O(3) quantum rotors on the plane of coupled ladders

Each site of the infinite plane of coupled ladders (a square lattice whose horizontal bonds are, column by column, rungs and links) has a unit vector n with 3 components, whose squared angular momentum L² has levels l(l + 1). A site has 2 leg bonds, 1 rung bond and 1 link bond.
H = ½ Σ L_i² − 6 Σ_leg n_i·n_j − 3 Σ_rung n_i·n_j − 3 Σ_link n_i·n_j.
Bound the ground-state energy per site, e.

Bounds are rounded outwards (lower ones down, upper ones up). Gaps come from the printed bounds.

Write the coupling as −9n·γn, where the matrix γ has 1/3 on leg bonds, 1/6 on rung bonds and 1/6 on link bonds. Then −1 ≤ γ ≤ 1, and dropping L² gives e ≥ −9. Next give each bond the share |γ_ij| of its ends' kinetic energy. Its ground state is rotation invariant, and there it is |γ_ij| times the pendulum L² − 18 cos θ, with cos θ = n_i·n_j, which is tridiagonal on the zonal harmonics C_l, since cos θ C_l = ((l + 1)C_(l+1) + l C_(l−1))/(2l + 1). Its off-diagonal entries are negative, so putting any positive numbers in place of the C_l bounds it by the least ratio of a row's value to its C_l. Successive ratios C_l/C_(l−1) = 0.695, 0.49, 0.354, 0.263, 0.202, 0.186, 1, 1, … give at least −12.52. The shares add up to ½ per site, so e ≥ −6.260.

Completing a square gives L_i² ≥ div F_i − F_i² for any tangent field F_i. For a matrix B = b(γ), let F_i be the part of (Bn)_i tangent to the sphere, and s = n_i·(Bn)_i. Then L_i² ≥ 2(B_ii − s) + s² − (Bn)_i², and s² − 2s ≥ −1. What is left of H is a quadratic form in unit vectors, which its extreme eigenvalue bounds, so
e ≥ tr b − 1/2 − ½ max(b² + 18γ),
with the trace taken per site and the maximum over −1 ≤ γ ≤ 1. Closed walks, with steps u = 1/3, v = 1/6 and w = 1/6, give tr γ² = 2u² + v² + w² = 5/18 and tr γ⁴ = 6u⁴ + 12u²v² + 12u²w² + v⁴ + 4v²w² + w⁴ = 11/72, while tr γ = tr γ³ = 0.
b = 3.27 − 2.75γ has tr b = 3.27 and b² + 18γ = 10.6929 + 0.015γ + 7.5625γ² ≤ 18.271, so e ≥ −6.366.
b = 4.18 − 2.6γ − 1.3γ² has tr b ≈ 3.81889 and b² + 18γ = 17.4724 − 3.736γ − 4.108γ² + 6.76γ³ + 1.69γ⁴ ≤ 18.079, so e ≥ −5.721.
b = 4.24 − 2.12γ − 1.17γ² − 0.81γ³ has tr b = 3.915 and b² + 18γ = 17.9776 + 0.0224γ − 5.4272γ² − 1.908γ³ + 4.8033γ⁴ + 1.8954γ⁵ + 0.6561γ⁶ ≤ 18.02, so e ≥ −5.595.
The spherical model's b = √(18 − 18γ) has tr b ≥ 4.0464 by Gauss quadrature, so e ≥ −5.454, which is the spin-wave energy less 1/2, but for rounding and the error of that quadrature.

From above, independent rotors with |ψ|² = exp(κ cos θ) have ⟨cos θ⟩ = m(κ) = coth κ − 1/κ and energy ¼κm − 9m². At κ = 7.9, m = 0.8734 and e ≤ −5.140. The bound from a Jastrow state, |ψ|² = exp(−0.33 × potential energy), is only −1.736.

The table collects the lower bounds, by the degree of b. Gaps to −5.140 are relative to the best trial state's zero-point energy, −5.140 + 9 = 3.860.
method | e ≥ | gap | seconds
single bonds | −6.260 | 29% | –
degree 1 | −6.366 | 32% | 0.005
degree 2 | −5.721 | 15% | 0.009
degree 3 | −5.595 | 12% | 0.01
degree 5 | −5.498 | 9.3% | 0.02
degree 8 | −5.468 | 8.5% | 0.07
square root | −5.454 | 8.1% | 0.1
So −5.454 ≤ e ≤ −5.140. Second-order perturbation theory gives −(36 + 1/2 × 9 + 1/2 × 9)/6 ≈ −7.500, below the proved floor. Spin waves give −9 + 4.047 ≈ −4.95, above a trial state.

With the coupling scaled, and the better lower bound's gap relative to the size of the upper bound:
factor | e ≥ (bonds) | e ≥ (square root) | e ≤ | state | gap
1/8 | −0.341 | −0.195 | −0.093 | Jastrow | 110%
1/4 | −1.018 | −0.727 | −0.527 | product | 38%
1/2 | −2.641 | −2.139 | −1.887 | product | 13%
2 | −14.03 | −12.78 | −12.37 | product | 3.3%
4 | −30.28 | −28.41 | −27.89 | product | 1.9%
16 | −132.33 | −128.32 | −127.40 | product | 0.72%